Temple and Lehmann bounds for a deep Gaussian cluster potential with Coulomb repulsion in the s wave

In the continuum in three dimensions, H = −10.4∇² + V(r), in MeV and fm, with V(r) = −60e^(−0.2r²) + 6 erf(0.75r)/r. Bound the lowest level E with ℓ = 0, using N-term polynomials in r times r e^(−r) or in r² times r e^(−0.4r²) as reduced radial functions. Errors are relative to the binding energy.

Bounds are rounded outwards (lower ones down, upper ones up), and Temple's parameter ρ is rounded down. Errors and the gap come from the printed numbers.

Temple's bound, E ≥ ⟨H⟩ − σ²/(ρ − ⟨H⟩) with σ² = ⟨H²⟩ − ⟨H⟩², follows from (H − E)(H − ρ) ≥ 0. It needs a ρ above ⟨H⟩ and no higher than the rest of this sector's spectrum. Interval arithmetic shows V ≥ −61.153512576 sech²(0.52r). That Pöschl–Teller potential, a constant plus 10.4[α²s(s − 1)/sinh²(αr) − α²b(b + 1) sech²(αr)] with α = 0.52, s = 1 and b = 4.19, adds 10.4[−α²(b − s − 2n)²] to that constant for n nodes. It therefore has its second level at 10.4[−(0.52·1.19)²] ≈ −3.98, so take ρ = −4. For reference, node counting gives −26.6682902 < E < −26.6682901. The tables give the N-term Ritz upper bound, that state's variance and Temple bound, and Lehmann's lower bound. Brackets give errors from the middle of the node count's interval.

For u = r e^(−r), Hu/u = 20.8/r − 10.4 + 6 erf(0.75r)/r − 60e^(−0.2r²). ⟨1/r⟩ = 1, ⟨erf(0.75r)/r⟩ ≈ 0.607161 and ⟨e^(−0.2r²)⟩ ≈ 0.643183, so ⟨H⟩ ≈ −24.5480. The square is 432.64/r² − 432.64/r + 108.16 + 249.6 erf(0.75r)/r² − 124.8 erf(0.75r)/r + 36 erf²(0.75r)/r² − 2496e^(−0.2r²)/r + 1248e^(−0.2r²) − 720 erf(0.75r)e^(−0.2r²)/r + 3600e^(−0.4r²), so ⟨H²⟩ ≈ 865.28 − 432.64 + 108.16 + 175.29 − 75.77 + 14.18 − 1977.20 + 802.69 − 310.71 + 1731.20 ≈ 900.5 and σ² ≈ 297.9. Temple subtracts 297.9/20.55 ≈ 14.50.
With u normalized and ru added, the matrices of 1, H and H² are S ≈ [[1, 1.5], [1.5, 3]], H ≈ [[−24.548, −34.8322], [−34.8322, −47.6703]] and G ≈ [[900.469, 702.839], [702.839, 1414.79]]. From the unrounded entries, Ritz's equation is λ² + 22.4235λ − 57.4307 ≈ 0. Lehmann's bound, the best Temple bound in the span, is the root below ρ of det(G − ρH − λ(H − ρS)), here λ² − 216.342λ − 6757.20 ≈ 0.
N | Ritz | its σ² | its Temple bound | Lehmann
1 | −24.5 (8.1%) | 298 | −39.1 (47%) | −39.1 (47%)
2 | −24.7 (7.4%) | 422 | −45.1 (69%) | −27.7 (3.9%)
3 | −25.86 (3.0%) | 89.3 | −30.0 (12%) | −27.07 (1.5%)
4 | −26.53 (0.52%) | 13.2 | −27.12 (1.7%) | −26.96 (1.1%)
6 | −26.619 (0.18%) | 31.4 | −28.1 (5.4%) | −26.81 (0.53%)
8 | −26.6610 (0.027%) | 0.985 | −26.705 (0.14%) | −26.683 (0.055%)
At N = 8 (2.7 s), the Ritz state's innermost 1% of probability carries 40% of σ², and its outermost 1% carries 23%.

For u = r e^(−0.4r²), Hu/u = 24.96 − 6.656r² + 6 erf(0.75r)/r − 60e^(−0.2r²). ⟨r²⟩ = 15/8 = 1.875, ⟨erf(0.75r)/r⟩ ≈ 0.64847474 and ⟨e^(−0.2r²)⟩ = 8√5/25 ≈ 0.71554175, so ⟨H⟩ ≈ −26.561657. The square is 623.0016 − 332.26752r² + 44.302336r⁴ + 299.52 erf(0.75r)/r − 79.872r erf(0.75r) + 36 erf²(0.75r)/r² − 2995.2e^(−0.2r²) + 798.72r²e^(−0.2r²) − 720 erf(0.75r)e^(−0.2r²)/r + 3600e^(−0.4r²), so ⟨H²⟩ ≈ 623.00160 − 623.00160 + 259.58400 + 194.23115 − 83.75105 + 15.60552 − 2143.19066 + 857.27626 − 348.79784 + 1959.59179 ≈ 710.5492 and σ² ≈ 5.0276. Temple subtracts 5.0276/22.562 ≈ 0.2228.
Adding r²u gives S ≈ [[1, 1.875], [1.875, 5.85938]], H ≈ [[−26.5617, −50.3074], [−50.3074, −90.0715]] and G ≈ [[710.549, 1363.34], [1363.34, 2762.58]]. From the unrounded entries, Ritz's equation is λ² + 24.3429λ − 59.0434 ≈ 0. Lehmann's is λ² + 15.2760λ − 307.514 ≈ 0.
N | Ritz | its σ² | its Temple bound | Lehmann
1 | −26.56 (0.41%) | 5.03 | −26.79 (0.46%) | −26.79 (0.46%)
2 | −26.56 (0.41%) | 5.21 | −26.80 (0.49%) | −26.766 (0.37%)
3 | −26.66509 (0.012%) | 0.168 | −26.6726 (0.016%) | −26.6710 (0.010%)
4 | −26.6662 (0.0078%) | 0.1564 | −26.6732 (0.018%) | −26.6710 (0.010%)
6 | −26.668207 (0.00031%) | 0.00740 | −26.66854 (0.00094%) | −26.66842 (0.00049%)
8 | −26.6682845 (0.000021%) | 0.000541 | −26.668309 (0.000071%) | −26.6682987 (0.000032%)
At N = 8 (2.2 s), the Ritz state's innermost 1% of probability carries 3% of σ², and its outermost 1% carries 67%. The node count's ρ = −2 would take Lehmann's bound to −26.6682938 (0.000014%).

With ρ = −4, the tables give at best −26.6682987 ≤ E ≤ −26.6682845, a gap of 0.000053%.